Building the Kantorovich potential of three electrons on 7 sites of a Lieb lattice

A finite lattice model has three electrons, at most one per site. The sites are A (2,0), B (3,0), C (0,1), D (2,1), E (0,2), F (1,2), G (2,2):

      A B
  C   D
  E F G

The softened Coulomb pair energy 300/√(r² + 4) is rounded to w = 134, 122, 106, 100, 87, 80, 73 at squared distances r² = 1, 2, 4, 5, 8, 10, 13. The mean occupations are ρ = A 0.5, B 0.4, C 0.6, D 0.4, E 0.4, F 0.4, G 0.3. A plan is a mixture of configurations (lists of occupied sites) with these means, and V is the least mean repulsion of any plan. No quantum state with these occupations has less.

The pair energies are
    B   C   D   E   F   G
A 134 100 134  87 100 106
B      80 122  73  87 100
C         106 134 122 100
D             100 122 134
E                 134 106
F                     134

Given any potential u on the sites, call a configuration's repulsion minus its sum of u its net energy. If c is the lowest of the 35 net energies, averaging gives V ≥ c + Σ u_i ρ_i. Start from the Hartree potential Σ_{j≠i} w_ij ρ_j, rounded: u = A 274, B 258, C 257, D 308, E 279, F 301, G 303. The lowest is BEG, with c = 279 − 258 − 279 − 303 = −561, so V ≥ −561 + 840.5 = 279.5.

If every lowest configuration has at most k electrons in a set S, but ρ(S) > k, raising u on S by δ gains δ(ρ(S) − k), until a fuller configuration ties. Each step scans many sets for an S with a large gain. It lists the configurations that are lowest, then one that ties with them soonest and its present net energy.
1. S = CF has ρ = 1 but gets none from BEG. BCF has 2 there, at 289 − 258 − 257 − 301 = −527, so δ = 34/2 = 17. Now u = (274, 258, 274, 308, 279, 318, 303), c = −561, V ≥ 296.5.
2. S = ACD has ρ = 1.5 but gets at most 1 from BCF, BEF, BEG. CDF has 2 there, at 350 − 274 − 308 − 318 = −550, so δ = 11. Now u = (285, 258, 285, 319, 279, 318, 303), c = −572, V ≥ 302.
3. S = ABCDE has ρ = 2.3 but gets 2 from BCF, CDF. ADE has 3 there, at 321 − 285 − 319 − 279 = −562, so δ = 10. Now u = (295, 268, 295, 329, 289, 318, 303), c = −592, V ≥ 305.
4. S = G has ρ = 0.3 but gets none from ADE, BCF, CDF. AEG has 1 there, at 299 − 295 − 289 − 303 = −588, so δ = 4. Now u = (295, 268, 295, 329, 289, 318, 307), c = −592, V ≥ 306.2.
5. S = ABCDG has ρ = 2.2 but gets 2 from ADE, AEG, BCF, CDF. ACG has 3 there, at 306 − 295 − 295 − 307 = −591, so δ = 1. Now u = (296, 269, 296, 330, 289, 318, 308), c = −594, V ≥ 306.4.

The lowest configurations can now be mixed into ρ, and such a plan attains the bound:
probability | configuration | repulsion | sum of u
0.4 | BCF | 80 + 87 + 122 = 289 | 883
0.3 | ADE | 134 + 87 + 100 = 321 | 915
0.1 | ACG | 100 + 106 + 100 = 306 | 900
0.1 | AEG | 87 + 106 + 106 = 299 | 893
0.1 | CDG | 106 + 100 + 134 = 340 | 934
Hence V = 0.4·289 + 0.3·321 + 0.1·306 + 0.1·299 + 0.1·340 = 306.4, which is 113.54 below the mean field, Σ_{i<j} w_ij ρ_i ρ_j = 419.94. Relative to that 113.54, the gap was 24% initially, 8.7% after step 1, 1.2% after step 3 and 0.18% after step 4.